Delsarte–Yudin bounds for 5 particles on a circle with the long-range repulsion −r³

N = 5 classical particles lie on the unit circle in ℝ², and r is the chord between two. The energy E sums −r³ over all 10 pairs, and E₀ is its minimum. Particles may coincide.

Bounds, including those on the energy's second difference in N, are rounded outwards (lower ones down, upper ones up) after allowing for numerical error, which can move even a round value. Gaps and the slack on the trial come from the printed bounds.

With t = x·y = 1 − r²/2, a pair has f(t) = −(2 − 2t)^(3/2). For a pair at the angle θ put P_k(t) = cos kθ. By the addition theorem, each structure factor S_k = 1 + (2/5) Σ_pairs P_k(t) is a sum of squares. For h = Σ c_k P_k,
E = 12.5 c₀ − 2.5 h(1) + Σ_pairs (f − h) + 2.5 Σ_(k≥1) c_k S_k,
so E₀ ≥ 12.5 c₀ − 2.5 h(1) if h ≤ f and c₁, c₂, … ≥ 0. Numerically f = −3.40 + 4.07 P₁ − 0.582 P₂ − 0.0647 P₃ − 0.0176 P₄ − 0.00678 P₅ − 0.00317 P₆ + … The negative P₂ term rules out h = f.

Linear programs find h, and interval arithmetic proves h ≤ f. The dual optimum (uncertified) gives a particle w partners at each contact point t, and its first negative S_k shows the least degree worth trying next.
degree | t (w) with w ≥ 0.01 | f(t) | lower bound | next S_k ≤ −0.002 (k ≤ 30) | seconds
1 | −1 (2.5), 1 (1.5) | −8, 0 | −50.001 | – | 0.03

The best of 300 descents puts the particles on 2 sites, to within r = 0.02: 1 site holding 3 and 1 site holding 2. Pairs of sites lie at t = −1 (×1). Its S_k start 0.20, 5.0, 0.20, 5.0, 0.20, 5.0. Its verified energy gives −50.001 ≤ E₀ ≤ −47.999. Random positions average −33.95, so the correlation energy (the amount that the upper bound saves) is 14.05. Relative to the correlation energy, the gap is 14% at degree 1.

A short certificate is exactly
h = −4.001 + 4 P₁,
with h ≤ f proved on 14 subintervals. It has h(1) = −0.001 against f(1) = 0, so E₀ ≥ −50.01. Its slack on the trial is 2.01. From unrounded values, S₁ supplies 99.5% of that. The table shares out the rest, assigning the trial's pairs to the nearest local minimum of f − h.
t | P₁ | f | h | pairs | share of slack
−1 | −1 | −8.000 | −8.001 | 6 | 0.3%
1 | 1 | 0 | −0.001 | 4 | 0.2%

The same h gives E₀ ≥ −2.0005N² + 0.0005N for every N.
N | lower | trial's sites × occupancy | upper
3 | −18.01 | 1×2 + 1×1 | −15.99
4 | −32.00600 | 2×2 | −31.99999
5 | −50.01 | 1×3 + 1×2 | −47.999
6 | −72.0150 | 2×3 | −71.9999
7 | −98.03 | 1×4 + 1×3 | −95.99
With the best bounds for 5, this puts E₀(6) − 2E₀(5) + E₀(4) between −8.1 and −3.9.

Must particles come close? If all pairs have r ≥ r₀, h ≤ f is only needed there, and degree 30 gives E ≥ −49.41 for r₀ = 0.2, E ≥ −48.757 for r₀ = 0.3 and E ≥ −47.984 for r₀ = 0.4. The last exceeds the upper bound, so every ground state has a pair with r < 0.4.